Particular solutions in a convex quadrilateral

The vertices are A(0, 0), B(6, 0), C(5, 2) and D(0, 1), anticlockwise. Enclose the lowest eigenvalues of the continuum −∇² with hard walls.

Bounds are rounded outwards (lower ones down, upper ones up), and the relative error ε is rounded up.

In polar coordinates about a corner, with θ = 0 on the next side and continuous across the polygon, write [ν] = J_ν(2r) sin νθ. If ν is a multiple of 180°/angle, this vanishes on both adjacent sides. The sum u of the terms below solves −∇²u = 2²u exactly, and is fitted to be small on the walls. Every fit starts from an accurate finite-element estimate of the level.

corner | angle | terms | r, θ at (4, 0.8) | value there
A | 90° | −0.05[2] + 0.28[4] − 0.18[6] − 0.19[8] | 4.079, 11.3° | −0.126
B | 63.43° | 0.57[2.838] − 0.18[5.675] | 2.154, 41.6° | 0.231
C | 105.26° | 1.37[1.710] + 0.71[3.420] + 0.38[5.130] − 0.14[6.841] | 1.562, 38.9° | 0.728
D | 101.31° | 0.2[1.777] − 0.55[3.553] + 0.33[5.330] − 0.59[7.107] | 4.005, 87.1° | 0.166

side | u at its midpoint, corner by corner | proved bound on its size along the side
AB | −0.0633 + 0.0527 = −0.0106 | 0.016
BC | 0.0012 − 0.0021 = −0.0009 | 0.0096
CD | 0.1090 − 0.1042 = 0.0048 | 0.0098
DA | 0.0036 − 0.0088 = −0.0052 | 0.0065

On the disc of radius 0.8 about (4, 0.8), the angular mean of u is 0.999 J₀(2r), whose square integrates to 0.999²π×0.8²(J₀² + J₁²), with J₀ = 0.455 and J₁ = 0.570 at the rim. So ‖u‖ ≥ 1.03. Then ε = (wall maximum)√area/‖u‖ ≤ 0.016√8.5/1.03 ≤ 0.046, and Moler–Payne puts a level between 2²/(1 ± ε), in [3.82, 4.20]. It is λ₁, since finite elements prove λ₂ ≥ 5.75. Longer sums, with the wavenumber refitted, give:

terms | relative error ε | lower | upper | time
16 | 0.034 | 3.86 | 4.15 | 0.1 s
24 | 0.00037 | 3.9994 | 4.0024 | 0.2 s
32 | 1.7×10⁻⁵ | 4.00082 | 4.00097 | 0.3 s
40 | 6.0×10⁻⁷ | 4.0008954 | 4.0009003 | 0.4 s

With one corner left out and all 32 terms placed at the others, ε is 0.0054 without C (ν = 1.710), 0.00077 without D (ν = 1.777), 0.00012 without B (ν = 2.838) and 6.6×10⁻⁵ without A (ν = 2).

Higher levels are enclosed in the same way, and numbered by finite-element bounds on their neighbours.

level | the one before ≤ | the next ≥ | ε, 40 terms | enclosure
2 | 4.01 | 7.68 | 1.3×10⁻⁶ | 5.817274 to 5.817290
3 | 5.82 | 9.93 | 1.3×10⁻⁵ | 7.78261 to 7.78282
4 | 7.79 | 12.4 | 4.8×10⁻⁵ | 10.10156 to 10.10254